Ising model on the fcc lattice, with J₁, J₄, J₅ and J₆

The infinite fcc lattice consists of the integer points (x, y, z) with x + y + z even, with metric R² = x² + y² + z². Each site has a spin σ = ±1, and H = Σ J σᵢσⱼ, counting each pair once, with couplings labelled by symmetry class.

class | R² | example | pairs per site
1 | 2 | (0,0,0) to (1,1,0) | 6
4 | 8 | (0,0,0) to (2,2,0) | 6
5 | 10 | (0,0,0) to (3,1,0) | 12
6 | 12 | (0,0,0) to (2,2,2) | 4

Bound the ground-state energy per site, E₀, for (J₁, J₄, J₅, J₆) = (−3, 1, 1, 1), (5, −3, −1, 2) and (20, 7, −4, −5).

With spatial averages C = ⟨σᵢσⱼ⟩, the energy per site is E = 6J₁C₁ + 6J₄C₄ + 12J₅C₅ + 4J₆C₆. An inequality that holds in every state of a small cluster can be averaged over all the cluster's symmetry images. That makes it a linear constraint on these moments in any configuration, periodic or not. Below, a, b, c, … are the values on a cluster's sites, in order, and brackets give the classes of their pairs. Each step adds a constraint that the last optimum violates, and minimizes E again. The steps were picked from a wider search, with the final certificate known.

For (−3, 1, 1, 1), E = −18C₁ + 6C₄ + 12C₅ + 4C₆. Term by term, E ≥ −40 at the moments (C₁, C₄, C₅, C₆) = (1, −1, −1, −1).
On the straight row a (0,0,0), b (1,1,0), c (2,2,0) [ab, bc in class 1; ac in 4], ⟨(a−b+c)²⟩ = 3 − 4C₁ + 2C₄ ≥ 1, as the sum is odd, so L₁ = 1 − 2C₁ + C₄ ≥ 0. It was −2 at the last optimum; now linear programming gives E ≥ −28 at (1, 1, −1, −1).
On the right triangle a (1,−1,0), b (0,0,0), c (3,1,0) [ab in 1; ac in 4; bc in 5], (b+c−a)² ≥ 1 gives L₂ = 1 − C₁ − C₄ + C₅ ≥ 0. It was −2; now E ≥ −24 at (1/3, −1/3, −1, −1).
On (0,0,0), (3,1,0), (1,3,0) [bc in 4; ab, ac in 5], (a+b+c)² ≥ 1 gives L₃ = 1 + C₄ + 2C₅ ≥ 0. It was −4/3; now E ≥ −19 at (1/2, 0, −1/2, −1).
On the tetrahedron a (1,2,−1), b (0,0,0), c (1,1,0), d (3,0,1) [ac, bc in 1; ab, cd in a further class 3, with R² = 6; bd in 5; ad in 6], ⟨(a+b−c+d)²⟩ = 4 − 4C₁ + 2C₅ + 2C₆, so L₄ = 2 − 2C₁ + C₅ + C₆ ≥ 0. It was −1/2; now E ≥ −17 at (1/2, 0, −1/2, −1/2).
On a (1,0,−1), b (1,−1,0), c (1,1,0), d (0,2,0), e (2,2,0), f (1,0,1), g (0,0,2), k (2,0,2) [ab, ac, bf, cd, ce, cf, fg, fk in 1; af, bc, de, gk in a further class 2, with R² = 4; ad, ae, bg, bk, cg, ck, df, ef in 3; dg, ek in 4; ag, ak, bd, be in 5; dk, eg in 6], ⟨(a+b−c+d+e−f+g+k)²⟩ = 8 − 8C₁ + 4C₄ + 8C₅ + 4C₆, so L₅ = 2 − 2C₁ + C₄ + 2C₅ + C₆ ≥ 0. It was −1/2; now E ≥ −15 at (1/2, 0, −1/2, 0).
The certificate is E + 15 = (15/4)L₁ + (5/2)L₂ + (3/4)L₃ + 4L₅, in which no term is negative. From above, a search of periodic cells suggests σ = −1 only where x + y − z ≡ 0, 2 mod 8 (4-site cell). Per cell 6 of 24, 12 of 24, 36 of 48 and 8 of 16 pairs are antiparallel, which matches the optimum, so E₀ = −15.
Relative to the ordering energy (a uniformly random configuration’s energy minus this one’s), 15, the gap went 167%, 87%, 60%, 27%, 13%, 0, and dropping one constraint reopens it to 33% (L₁), 33% (L₂), 6.7% (L₃) or 13% (L₅). For general couplings the multipliers are (6J₄ − 9J₁ − 6J₅ − 12J₆)/4 on L₁, (6J₅ − 3J₁ − 6J₄ − 4J₆)/2 on L₂, (3J₁ + 6J₄ + 18J₅ − 12J₆)/4 on L₃ and 4J₆ on L₅. Varying J₆ alone, the proof holds for 0 ≤ J₆ ≤ 5/4.

For (5, −3, −1, 2), E = 30C₁ − 18C₄ − 12C₅ + 8C₆. With L₁ to L₅, E ≥ −68 at (−1, 1, 1, −1).
On the sites of L₂, (a+b−c)² ≥ 1 gives L₆ = 1 + C₁ − C₄ − C₅ ≥ 0. It was −2; now E ≥ −44 at (−1, 1, −1, −1).
On (0,0,0), (1,1,0), (1,0,1) [all pairs in class 1], (a+b+c)² ≥ 1 gives L₇ = 1 + 3C₁ ≥ 0. It was −2; now E ≥ −32 at (−1/3, 1, −1/3, −1).
On the tetrahedron a (0,0,0), b (2,0,2), c (0,2,0), d (1,1,0) [cd, da in 1; ab in 4; bc in 6], one of a = b, b ≠ c, c ≠ d, d ≠ a must fail. Their failure rates obey (1 − C₄)/2 + (1 + C₆)/2 + 2(1 + C₁)/2 ≥ 1, or L₈ = 2 + 2C₁ − C₄ + C₆ ≥ 0. It was −2/3; now E ≥ −28 at (−1/3, 1/3, 1/3, −1).
On the tetrahedron a (1,1,0), b (−2,0,0), c (0,2,2), d (2,0,0) [da in 1; ab in 5; bc, cd in 6], one of a = b, b ≠ c, c ≠ d, d ≠ a must fail. Their failure rates obey (1 − C₅)/2 + 2(1 + C₆)/2 + (1 + C₁)/2 ≥ 1, or L₉ = 2 + C₁ − C₅ + 2C₆ ≥ 0. It was −2/3; now E ≥ −248/9 at (−1/3, 5/9, 1/9, −7/9).
On a (1,−1,0), b (0,0,0), c (3,1,0), d (1,0,1), e (0,1,1) [ab, ad, bd, be, de in 1; ae, cd in 3; ac in 4; bc, ce in 5], ⟨(a+b−c+d+e)²⟩ = 5 + 10C₁ − 2C₄ − 4C₅ ≥ 1, so L₁₀ = 2 + 5C₁ − C₄ − 2C₅ ≥ 0. It was −4/9; now E ≥ −352/13 at (−3/13, 9/13, 1/13, −11/13).
On a (1,−1,0), b (0,0,0), c (3,1,0), d (2,2,0), e (0,1,1), add these lines, whose means follow the arrows:
  ab + be + cd → 3C₁
  −(ac + bd) → −2C₄
  −(ad + bc + ce) → −3C₅
  ae − de → 0, in class 3
Over 2⁵ states the least sum is −2, so L₁₁ = 2 + 3C₁ − 2C₄ − 3C₅ ≥ 0. It was −4/13; now E ≥ −80/3 at (−1/3, 1, −1/3, −1/3).
On (0,0,0), (2,2,0), (0,0,2) [ac in 2; ab in 4; bc in 6], (b+c−a)² ≥ 1 gives 1 − C₄ + C₆ − C₂ ≥ 0. On a (1,0,−1), b (0,0,0), c (2,0,0), d (1,3,0), e (1,0,1) [ab, ac, be, ce in 1; ae, bc in 2; ad, bd, cd, de in 5], ⟨(a+b+c+d+e)²⟩ = 5 + 8C₁ + 8C₅ + 4C₂ ≥ 1, so 1 + 2C₁ + 2C₅ + C₂ ≥ 0. Adding these two cancels C₂ and leaves L₁₂ = 2 + 2C₁ − C₄ + 2C₅ + C₆ ≥ 0. It was −2/3; now E ≥ −26 at (0, 1, 0, −1).
The certificate is E + 26 = (3/4)L₉ + (27/4)L₁₁ + (9/2)L₁₂ + 2(1 + C₆). Take σ = −1 only where x + y − z ≡ 0 mod 4 (2-site cell, L1₁ order). Per cell 6 of 12, 0 of 12, 12 of 24 and 8 of 8 pairs are antiparallel, which matches the optimum, so E₀ = −26.
Relative to the ordering energy, 26, the gap went 162%, 69%, 23%, 7.7%, 6.0%, 4.1%, 2.6%, 0, and dropping one constraint reopens it to 4.1% (L₁₁) or 2.6% (L₁₂). Dropping just L₉ costs nothing. The simpler choice of σ = +1 everywhere has moments (1, 1, 1, 1), so the certificate's nonzero terms are L₉ = 4, L₁₂ = 6 and 1 + C₆ = 2, and it lies (3/4)·4 + (9/2)·6 + 2·2 = 34 above the lower bound.

For (20, 7, −4, −5), E = 120C₁ + 42C₄ − 48C₅ − 20C₆. With L₁ to L₁₂, E ≥ −134 at (−1/3, −1, 2/3, 1).
On (0,0,0), (3,1,0), (0,1,1) [ac in 1; ab, bc in 5], (a−b+c)² ≥ 1 gives L₁₃ = 1 + C₁ − 2C₅ ≥ 0. It was −2/3; now E ≥ −118 at (−1/3, −1, 1/3, 1).
On (2,0,0), (0,2,0), (0,0,2) [all pairs in class 4], (a+b+c)² ≥ 1 gives L₁₄ = 1 + 3C₄ ≥ 0. It was −2; now E ≥ −90 at (−1/3, −1/3, 1/3, 1).
On a (1,0,−1), b (0,1,−1), c (1,−1,0), d (2,0,0), e (−1,1,0), f (0,2,0), g (2,2,0), k (0,−1,1), l (−1,0,1), m (2,1,1), o (1,2,1), p (0,0,2), r (2,0,2), s (1,1,2), t (0,2,2), add:
  2(dm + fo + gm + go + mr + ot + ps + rs + st) + ab + ck + el − (mo + ms + os) − 2(ac + be + kl) → 12C₁
  2(ao + bm + cs + es + km + lo) + al + bk + ce → 15C₄
  −2(ap + ar + as + bp + bs + bt + cf + cg + co + de + dl + eg + em + fk + ko + kt + lm + lr) → −36C₅
  −4(dt + fr + gp) → −12C₆
  2(af + ag + bd + bg + cp + cr + dk + ep + et + fl + kr + lt) − (ae + ak + bc + bl + cl + ek) − 2(do + ds + fm + fs + gs + mp + mt + op + or) → 0, in class 3
Over 2¹⁵ states the least sum is −21, so L₁₅ = 7 + 4C₁ + 5C₄ − 12C₅ − 4C₆ ≥ 0. It was −4; now E ≥ −74 at (−1/3, −1/3, 0, 1).
On a (0,−1,−1), b (−1,0,−1), c (1,0,−1), d (0,1,−1), e (0,−2,0), f (−1,−1,0), g (1,−1,0), k (−2,0,0), l (0,0,0), m (2,0,0), o (−1,1,0), p (1,1,0), r (−1,0,1), s (1,0,1), t (0,1,1), u (0,0,2), add:
  4dl + 3(bd + bl + bo + cd + cl + cp + do + dp + lo + lp) + 2(ab + ac + al + lt + ot + pt) + af + ag + bf + cg + fl + fr + gl + gs + lr + ls + or + ps + rt + st − (bk + cm + ef + eg + ko + mp + ru + su) − 2(ae + tu) → 48C₁
  4eu + 2(at + ek + em + ku + mu) + bs + cr + fp + go → 18C₄
  −(fm + gk + ks + mr) − 2(au + bm + ck + et + kp + mo) − 3(bu + cu + eo + ep) − 4(de + du) → −36C₅
  2(ad + bc + dt + op) + br + cs + fo + gp − 2(kl + lm) − 4(el + lu) → 0, in class 2
  2(ao + ap + bp + bt + co + ct) + ar + as + bg + cf + df + dg + dr + ds + ft + gt + os + pr − (ak + am + er + es + fu + gu + kt + mt) − 2(dk + dm) − 3(be + ce + ou + pu) → 0, in class 3
Over 2¹⁶ states the least sum is −18, so L₁₆ = 3 + 8C₁ + 3C₄ − 6C₅ ≥ 0. It was −2/3; now E ≥ −206/3 at (−1/3, −1/3, −1/9, 1).
On a (−2,0,0), b (0,0,0), c (2,0,0), d (−1,1,0), e (1,1,0), f (0,2,0), g (−1,0,1), k (1,0,1), l (−2,1,1), m (0,1,1), o (2,1,1), p (−1,2,1), r (1,2,1), s (0,0,2), t (−1,1,2), u (1,1,2), v (−2,2,2), w (0,2,2), β (2,2,2), add:
  dg + dl + dm + dp + ek + em + eo + er + gl + gm + gt + km + ko + ku + lp + lt + mp + mr + mt + mu + or + ou + pt + ru → 24C₁
  2fs + af + as + cf + cs + fv + fβ + sv + sβ → 10C₄
  −(do + el + go + kl + lr + lu + op + ot) → −8C₅
  −(aw + bv + bβ + cw) → −4C₆
  dt + eu + gp + kr − (bf + bs + fw + sw) → 0, in class 2
  ac + vβ − 2lo → 0, in a further class 8, with R² = 16
Over 2¹⁹ states the least sum is −10, so L₁₇ = 5 + 12C₁ + 5C₄ − 4C₅ − 2C₆ ≥ 0. It was −20/9; now E ≥ −914/17 at (−13/51, 11/51, 13/51, 1).
On a cluster of 19 sites, optimized weights (not listed), checked on all 2¹⁹ states, give L₁₈ = 12 + 30C₁ + 7C₄ − 8C₅ − 7C₆ ≥ 0. It was −54/17; now E ≥ −12022/243 at (−10/81, −65/243, 49/243, 167/243).
The certificate is E + 12022/243 = (16/81)L₁₅ + (212/81)L₁₆ + (1130/243)L₁₇ + (344/243)L₁₈. Take σ = −1 only at (0,1,−1), (1,2,−1), (0,3,−1), (0,0,0), (2,0,0), (−1,3,0), (−1,0,1), (2,1,1), (−1,2,1), (1,2,1), (2,3,1), (0,0,2), (1,1,2), (0,2,2), (0,3,3), (1,1,4), with periods (0,4,0), (3,0,3), (3,0,−3) (36-site cell). Per cell 128 of 216, 136 of 216, 200 of 432 and 48 of 144 pairs are antiparallel, and the moments are (−5/27, −7/27, 2/27, 1/3), so −12022/243 ≤ E₀ ≤ −130/3. The gap, (16/81)·(74/27) + (212/81)·(8/27) + (1130/243)·(14/27) + (344/243)·(46/27) = 1492/243, comes from L₁₅ = 74/27, L₁₆ = 8/27, L₁₇ = 14/27 and L₁₈ = 46/27. The search did not close it.
Relative to the ordering energy, 130/3, the gap went 209%, 172%, 108%, 71%, 58%, 24%, 14%, and dropping one constraint widens it to 15% (L₁₅), 22% (L₁₆), 16% (L₁₇) or 24% (L₁₈). The simpler choice of σ = +1 only at (1,0,−1), (0,0,0), (2,0,0), (2,2,0), (0,−1,1), (0,1,1), (−1,2,1), (1,−1,2), (1,1,2), (2,2,2), (1,0,3), (0,0,4), with periods (3,3,0), (3,0,3), (0,3,3) (27-site cell) has moments (−17/81, −17/81, 5/81, 5/27), so the certificate's nonzero terms are L₁₅ = 98/27, L₁₆ = 26/81, L₁₇ = 22/27 and L₁₈ = 22/9, and it lies (16/81)·(98/27) + (212/81)·(26/81) + (1130/243)·(22/27) + (344/243)·(22/9) = 2140/243 above the lower bound.

The searches whose results were kept took 5 s.